Testing ten moments of five fermion modes

The c are fermion operators, and n = c†c. Does any state have these means?
  (a) ⟨n₁n₃⟩ = 0.42, ⟨n₁n₄⟩ = 0.36, ⟨n₂n₅⟩ = 0.2, ⟨n₄n₅⟩ = 0.5, ⟨n₁c†₃c₄⟩ = 0.06, ⟨n₄c†₁c₅⟩ = 0.42, ⟨n₅c†₂c₄⟩ = −0.08, ⟨c†₁c†₃c₅c₂⟩ = −0.18, ⟨c†₁c†₃c₅c₄⟩ = −0.06, ⟨c†₁c†₄c₅c₂⟩ = 0.16
  (b) ⟨n₁n₃⟩ = 0.12, ⟨n₁n₄⟩ = 0.08, ⟨n₂n₅⟩ = 0.68, ⟨n₄n₅⟩ = 0.24, ⟨n₁c†₃c₄⟩ = 0.04, ⟨n₄c†₁c₅⟩ = −0.08, ⟨n₅c†₂c₄⟩ = 0.32, ⟨c†₁c†₃c₅c₂⟩ = −0.04, ⟨c†₁c†₃c₅c₄⟩ = −0.04, ⟨c†₁c†₄c₅c₂⟩ = 0.16
  (c) ⟨n₁n₃⟩ = 0.72, ⟨n₁n₄⟩ = 0.12, ⟨n₂n₅⟩ = 0.2, ⟨n₄n₅⟩ = 0.04, ⟨n₁c†₃c₄⟩ = −0.1, ⟨n₄c†₁c₅⟩ = 0.04, ⟨n₅c†₂c₄⟩ = −0.08, ⟨c†₁c†₃c₅c₂⟩ = 0.1, ⟨c†₁c†₃c₅c₄⟩ = 0.1, ⟨c†₁c†₄c₅c₂⟩ = 0.04
  (d) ⟨n₁n₃⟩ = 0.45, ⟨n₁n₄⟩ = 0.45, ⟨n₂n₅⟩ = 0.45, ⟨n₄n₅⟩ = 0.25, ⟨n₁c†₃c₄⟩ = −0.15, ⟨n₄c†₁c₅⟩ = −0.1, ⟨n₅c†₂c₄⟩ = −0.15, ⟨c†₁c†₃c₅c₂⟩ = −0.2, ⟨c†₁c†₃c₅c₄⟩ = 0, ⟨c†₁c†₄c₅c₂⟩ = 0.4

(a) For A = x₁·c₃c₁ + x₂·c₄c₁ + x₃·c₅c₂ + x₄·c₅c₄ with real x, every state has ⟨A†A⟩ = xᵀMx ≥ 0 (the D condition). Here Mᵢⱼ is the real part of ⟨Oᵢ†Oⱼ⟩, for the operators O in A. The given means are real, so the adjoint of each operator has the same mean:
  M₁₁ = ⟨n₁n₃⟩; M₁₂ = ⟨n₁c†₃c₄⟩; M₁₃ = ⟨c†₁c†₃c₅c₂⟩; M₁₄ = ⟨c†₁c†₃c₅c₄⟩
  M₂₂ = ⟨n₁n₄⟩; M₂₃ = ⟨c†₁c†₄c₅c₂⟩; M₂₄ = −⟨n₄c†₁c₅⟩
  M₃₃ = ⟨n₂n₅⟩; M₃₄ = ⟨n₅c†₂c₄⟩
  M₄₄ = ⟨n₄n₅⟩
With the given numbers, M = [[0.42, 0.06, −0.18, −0.06], [0.06, 0.36, 0.16, −0.42], [−0.18, 0.16, 0.2, −0.08], [−0.06, −0.42, −0.08, 0.5]]. No principal 2 × 2 minor is negative. Completing squares,
  50xᵀMx = (3/7)(7x₁ + x₂ − 3x₃ − x₄)² + (1/301)(65x₂ + 43x₃ − 37x₄)² + (1/6536)(152x₂ − 541x₄)² − (3763/152)x₄².

The squared forms are independent, so a negative coefficient makes xᵀMx negative for some x, and no state has these means. For example, A = 2c₄c₁ − c₅c₂ + c₅c₄ demands 4⟨n₁n₄⟩ + ⟨n₂n₅⟩ + ⟨n₄n₅⟩ − 4⟨n₄c†₁c₅⟩ − 2⟨n₅c†₂c₄⟩ − 4⟨c†₁c†₄c₅c₂⟩ ≥ 0, but 4·0.36 + 0.2 + 0.5 − 4·0.42 − 2·(−0.08) − 4·0.16 = −0.02.

(b) With the given numbers, M = [[0.12, 0.04, −0.04, −0.04], [0.04, 0.08, 0.16, 0.08], [−0.04, 0.16, 0.68, 0.32], [−0.04, 0.08, 0.32, 0.24]]. Completing squares,
  25xᵀMx = (1/2)(x₁ + 2x₂ + 4x₃ + 2x₄)² + (−x₁ + 2x₃ + 2x₄)² + (1/6)(3x₁ − 2x₃)² + (13/3)x₃².

No square has a negative coefficient, which proves nothing by itself. But the means are those of |11100⟩ + |10110⟩ + |10101⟩ + |10011⟩ + 4|01101⟩ + |01011⟩ − 2|00111⟩ (created in the order of the modes), of squared norm 25.

(c) With the given numbers, M = [[0.72, −0.1, 0.1, 0.1], [−0.1, 0.12, 0.04, −0.04], [0.1, 0.04, 0.2, −0.08], [0.1, −0.04, −0.08, 0.04]]. Completing squares,
  50xᵀMx = (1/2)(5x₁ − 2x₂ − 4x₃ + 2x₄)² + (2x₂ − x₃)² + (15x₁ + x₃)² − (403/2)x₁².

No state has these means: A = c₃c₁ − 2c₅c₂ − 4c₅c₄ demands ⟨n₁n₃⟩ + 4⟨n₂n₅⟩ + 16⟨n₄n₅⟩ + 16⟨n₅c†₂c₄⟩ − 4⟨c†₁c†₃c₅c₂⟩ − 8⟨c†₁c†₃c₅c₄⟩ ≥ 0, but 0.72 + 4·0.2 + 16·0.04 + 16·(−0.08) − 4·0.1 − 8·0.1 = −0.32.

(d) With the given numbers, M = [[0.45, −0.15, −0.2, 0], [−0.15, 0.45, 0.4, 0.1], [−0.2, 0.4, 0.45, −0.15], [0, 0.1, −0.15, 0.25]]. Completing squares,
  20xᵀMx = (1/5)(2x₂ − 3x₃ + 5x₄)² + (1/9)(9x₁ − 3x₂ − 4x₃)² + (1/405)(54x₂ + 59x₃)² − (257/81)x₃².

No state has these means: A = c₄c₁ − c₅c₂ − c₅c₄ demands ⟨n₁n₄⟩ + ⟨n₂n₅⟩ + ⟨n₄n₅⟩ + 2⟨n₄c†₁c₅⟩ + 2⟨n₅c†₂c₄⟩ − 2⟨c†₁c†₄c₅c₂⟩ ≥ 0, but 0.45 + 0.45 + 0.25 + 2·(−0.1) + 2·(−0.15) − 2·0.4 = −0.15.